Bose–Hubbard model on the hyperkagome lattice at filling 2

Each site of the infinite hyperkagome lattice (corner-sharing triangles in three dimensions) holds any number of bosons, n = b†b. A site has 4 neighbours.
H = −Σ_⟨ij⟩ K_ij + Σ u_i, with K_ij = b_i†b_j + h.c. and u = 15n(n − 1).
Bound e, the lowest energy per site at mean density ⟨n⟩ = 2.

Bounds and percentage ranges are rounded outwards (lower ends down, upper ends up). Gaps and other percentages come from the printed numbers.

Anderson's bound writes H as a sum of overlapping cluster Hamiltonians h, each at least its lowest level. A chemical potential handles the density: replacing u by v = u − 34n shifts e by −68. Each h conserves N = Σ n, so small N can be diagonalized (levels at or near the minimum are rounded down, to certified floors). For the tail of large N, h is bounded by a sum of one-site floors, since ±K_ij ≤ n_i + n_j.
A bond has h = −K₁₂ + ¼(v₁ + v₂). On |2, 2⟩, |3, 1⟩, |4, 0⟩ (symmetrized) it is [−19, −2√3, 0; −2√3, −23/2, −2; 0, −2, 11]. For N = 0…4 the lowest levels are 0, −9.5, −17.5, −20.175, −20.3723. For whole n the floor is 3.75n² − 13.25n ≥ 5n − 21.5 on each end, so h ≥ 5N − 43, which is at least −18 from N = 5 on. So e ≥ 68 + 2 × (−20.3723) ≥ 27.255.

For the star of bonds around a site, let h be 0.7u − 29.9n at the centre, plus the mean of 0.3u − 10.6n − 2K over its 4 neighbours. For N = 0…14 the lowest levels are 0, −29.937, −39.108, −42.187, −45.066, −47.741, −50.168, −51.226, −51.938, −52.329, −52.3407, −51.335, −49.877, −48.02, −45.708. For whole n the floor is 10.5n² − 42.4n ≥ 3n − 48.8 on the centre and 1.125n² − 4.275n ≥ 3n − 11.7 on each of 4 tips, so h ≥ 3N − 95.6, which is at least −50.6 from N = 15 on. The stars add up to H with u replaced by u − 40.5n, so e ≥ 81 − 52.3407 ≥ 28.659.

Trial states bound e from above. The best Gutzwiller product of one-site states that was found has probabilities P(0), P(1), … ≈ <0.001, 0.069, 0.861, 0.069, 0.001, <0.001, … with |⟨b⟩| = 0.78. From its unrounded amplitudes, on-site energy 32.123 and hopping −2.459 give e ≤ 29.664. Products of clusters of 2 sites, holding 1/4 of the bonds, give 29.565. Those of 3 sites, holding 1/2 of the bonds, give 29.425. A pair gas starts from n = 2 everywhere, with energy 30. Exciting a bond to (|3, 1⟩ + |1, 3⟩)/√2 costs Δ = 30, with matrix element τ = 2√3. Let ψ be the square root of a distribution that excites disjoint bonds with weight y² each, y = 0.11. As ψ ≥ 0 and no off-diagonal element of H is positive, other hops can be dropped, and a bond that is excited with probability w adds at most w(Δ − 2τ/y). The monomer–dimer recursion gives w ≥ 0.01116. With 2 bonds per site that adds at most −0.736, so e ≤ 29.264.

In the table, a cluster's bonds first have equal weights within a class, each with its share of its ends. Then each u, n and bond gets its own weight. The chemical potential is optimized for every entry. Sectors up to the listed N are certified one by one, on symmetric states, which hold the lowest level by Perron–Frobenius. A double star is a bond and every bond that touches it. A star's rim is the bonds among its tips. 'With all neighbours' adds every adjacent site, and all bonds among them. Gaps from the reweighted bounds to 29.264 are relative to T = 1.41, the size of the retained hopping energy in the pair gas.
clusters | sites | N ≤ | states in the largest sector | e ≥ (equal) | e ≥ (reweighted) | gap | seconds
bonds | 2 | 24 | 13 | 27.255 | 27.255 | 142% | 0.07
triangles | 3 | 9 | 12 | 28.058 | 28.058 | 86% | 0.04
stars | 5 | 14 | 241 | 28.544 | 28.659 | 43% | 0.4
stars with their rims | 5 | 14 | 490 | 28.458 | 28.659 | 43% | 0.6
double stars | 7 | 24 | 91308 | 28.665 | 28.797 | 33% | 120
bonds with all neighbours | 7 | 24 | 91308 | 28.572 | 28.797 | 33% | 130

Once averaged over the lattice's symmetries, a state has the same ⟨n⟩, ⟨u⟩ and ⟨K⟩ throughout each class, and reweighting exploits that. The optimum of the equally weighted double stars has these uncertified averages:
part | averages | its best share of the class's u or K
α: 2 sites of degree 4 | ⟨n⟩ = 2.00, ⟨u⟩ = 31.95 | 0.78
β: 1 site of degree 2 | ⟨n⟩ = 2.00, ⟨u⟩ = 31.48 | 0.09
γ: 4 sites of degree 1 | ⟨n⟩ = 2.00, ⟨u⟩ = 31.00 | 0.13
1 bond α–α | ⟨K⟩ = 1.30 | 0.27
2 bonds α–β | ⟨K⟩ = 1.50 | 0.24
4 bonds α–γ | ⟨K⟩ = 1.50 | 0.49
After reweighting, ⟨u⟩ = 31.72 on sites and ⟨K⟩ = 1.46 on bonds. Leaving the weights of n, of u or of the bonds unoptimized gives 28.701, 28.674 or 28.751. With all weights free, also making equivalent sites agree on every P(n) up to n = 5 adds nothing visible. At the reweighted optimum (28.797) the 7-site cluster has N = 14. Thus 28.797 ≤ e ≤ 29.264, and the Gutzwiller bound is too high by 28% to 62% of T.

With the hopping scaled by s, using reweighted stars with their rims:
s | e ≥ | Gutzwiller e ≤ | its largest |⟨b⟩|
1/4 | 29.943 | 30.000 | 0
1/2 | 29.738 | 30.000 | 0
3/4 | 29.325 | 30.000 | 0
5/4 | 27.740 | 28.874 | 0.97
3/2 | 26.617 | 27.838 | 1.06
2 | 23.964 | 25.353 | 1.16
As e is concave in s, the true hopping energy at s = 1 is at least (26.617 − 29.264)/0.5 = −5.294 and at most (29.264 − 29.738)/0.5 = −0.948.